The low levels of an electron and 7 charges in a centred squashed octahedron

Centre 1 (charge 10) is at (0,0,0); centres 2–5 (charge −1) are at height z = 0, 2 from the z axis, at azimuths 0°, 90°, 180° and 270°; centre 6 (charge −1) is at (0,0,1.6); centre 7 (charge −1) is at (0,0,−1.6). They are held fixed. An electron in ℝ³, at distances r₁, …, r₇ from them, has H = −½Δ − 10/r₁ + 1/r₂ + … + 1/r₇ in atomic units. Which levels lie below −1.445, and in what order?

Bounds are rounded outwards (lower ones down, upper ones up). Gaps come from the printed bounds, as does the estimate's percentage error, which is rounded down.

The point group D₄h makes the sites within {2–5} and {6,7} equivalent. Its 10 symmetry sectors are named here by a function that belongs to each, about the centroid, (s) being the invariant one and φ the azimuth; (x,y) and (xz) are 2-fold. The second level of (s) is called 2(s). One s orbital on each of the 7 sites spans 3×(s), (x,y), (z) and (x²−y²), and the 21 p orbitals span 2×(s), 4×(x,y), 3×(z), (xy), 2×(xz), (x²−y²), (z(x²−y²)) and (sin 4φ).

Charge 10 alone has shells at −50, −25/2 and −50/9, and the others add 3.25 at its site. First-order perturbation theory within each shell is uncertified, and its states, described in brackets, needn't resemble the true ones. Matched to each sector's levels by rank, it puts 1(s) (1s) near −46.75, 1(x,y) (2p) near −9.264, 2(s) (2s) near −9.250, 1(z) (2p) near −9.222, 1(xy) (3d) near −2.428, 3(s) (mostly 3s) near −2.408, 2(x,y) (3p) near −2.406, 1(xz) (3d) near −2.371, 1(x²−y²) (3d) near −2.314, 2(z) (3p) near −2.253 and 4(s) (mostly 3d) near −2.109.

By Birman–Schwinger, the levels below −(1.7)²/2 are as many as the eigenvalues above 1.7 of Σ ZᵢPᵢₙ/n, where Zᵢ is site i's charge and Pᵢₙ projects on its shell n of Sturmians (hydrogen orbitals with exponent 1.7) in the inner product of −½Δ + 1.445. Past shell N, 0 ≤ 1/n ≤ 1/(N+1). The count is largest with 1/(N+1) for the charge 10 and 0 for the negative ones, and smallest the other way round. The larger count is finite once 10/(N+1) < 1.7, from N = 5 on. Interval arithmetic gives these numbers of levels in each sector, and of states in all:
N | (s) | (x,y) | (z) | (xy) | (xz) | (x²−y²) | others | states | time
2 | ≥2 | ≥1 | ≥1 | ≥0 | ≥0 | ≥0 | ≥0 | ≥5 | 10 ms
3 | ≥2 | ≥1 | ≥1 | ≥0 | ≥0 | ≥0 | ≥0 | ≥5 | 10 ms
4 | ≥2 | ≥1 | ≥1 | ≥1 | ≥1 | ≥0 | ≥0 | ≥8 | 20 ms
6 | 4 | 2–3 | 2 | 1 | 1 | 1 | 0–2 | 14–18 | 70 ms
8 | 4 | 2 | 2 | 1 | 1 | 1 | 0 | 14 | 0.2 s
So exactly 14 states, not counting spin, lie below −1.445.

Moving the exponent from 1.7 until a count changes encloses each level E.
level | N=4 (0.2 s) | N=8 (0.5 s) | N=12 (4.8 s) | functions | last gap/(−E)
1(s) | [−50.0, −38.7] | [−50.0, −43.5] | [−48.9, −45.2] | 395 | 8%
2(s) | [−11.9, −6.6] | [−9.82, −8.02] | [−9.75, −8.54] | 395 | 14%
3(s) | [−4.56, −1.21] | [−3.20, −1.88] | [−2.64, −2.10] | 395 | 26%
4(s) | [−3.78, −1.06] | [−2.81, −1.70] | [−2.52, −1.93] | 395 | 31%
1(x,y) | [−12.4, −7.0] | [−10.8, −8.6] | [−9.89, −9.03] | 616 | 10%
2(x,y) | [−3.89, −1.19] | [−3.03, −1.84] | [−2.90, −2.13] | 616 | 36%
1(z) | [−12.2, −6.9] | [−10.8, −8.5] | [−9.86, −8.98] | 341 | 10%
2(z) | [−3.76, −1.22] | [−2.90, −1.76] | [−2.79, −2.02] | 341 | 38%
1(xy) | [−4.78, −1.56] | [−3.32, −2.22] | [−2.74, −2.36] | 284 | 16%
1(xz) | [−4.71, −1.52] | [−3.28, −2.16] | [−2.7, −2.3] | 517 | 17%
1(x²−y²) | [−4.81, −1.18] | [−3.27, −2.05] | [−2.67, −2.23] | 326 | 20%
Of 47 pairs of levels in different sectors, these columns order 24, 24 and 24. N = 12 proves 1(s) < (1(x,y), 1(z), 2(s), not fully ordered) < (2(x,y), 2(z), 1(xy), 1(xz), 1(x²−y²), 3(s), 4(s), not fully ordered).

The counts are also what Lehmann's method needs. If (H−λ)(H+1.445) is negative on the span of m independent trial functions of a sector, the top m of its counted levels lie above λ. With Ritz's upper bounds, even-tempered s, p, d and f Gaussians of that symmetry give
1(s) in [−46.7530, −46.7499], 2(s) in [−9.2536, −9.2504], 3(s) in [−2.4526, −2.4425] and 4(s) in [−2.186, −2.152] (180 functions, 18 s);
1(x,y) in [−9.2658, −9.2642] and 2(x,y) in [−2.4364, −2.4310] (162 functions, 44 s);
1(z) in [−9.2235, −9.2219] and 2(z) in [−2.3253, −2.3198] (113 functions, 12 s);
1(xy) in [−2.459, −2.437] (54 functions, 7.0 s);
1(xz) in [−2.407, −2.382] (86 functions, 23 s);
1(x²−y²) in [−2.350, −2.323] (97 functions, 11 s).
Taking the better of each pair of bounds, 1(s) < 1(x,y) < 2(s) < 1(z) < (1(xy), 3(s), overlapping) < 2(x,y) < 1(xz) < (1(x²−y²), 2(z), overlapping) < 4(s).

The first excitation, to 1(x,y), costs between 37.4 and 37.5. Among the pairs of levels in different sectors that the first-order estimate orders, these bounds confirm 45 and reverse none. The estimate −2.253 for 2(z) is at least 2.8% too high.

With all lengths times 1.5, N = 12 gives 1(s) in [−50.0, −45.4], 1(x,y) in [−11.4, −9.8], 2(s) in [−10.8, −9.5], 1(z) in [−11.4, −9.8], 1(xy) in [−3.93, −3.28], 3(s) in [−3.88, −3.21], 2(x,y) in [−3.83, −3.02], 1(xz) in [−3.91, −3.25], 1(x²−y²) in [−3.91, −3.26], 2(z) in [−3.77, −2.94] and 4(s) in [−3.63, −2.88]. These enclosures don't show that any pair changes order.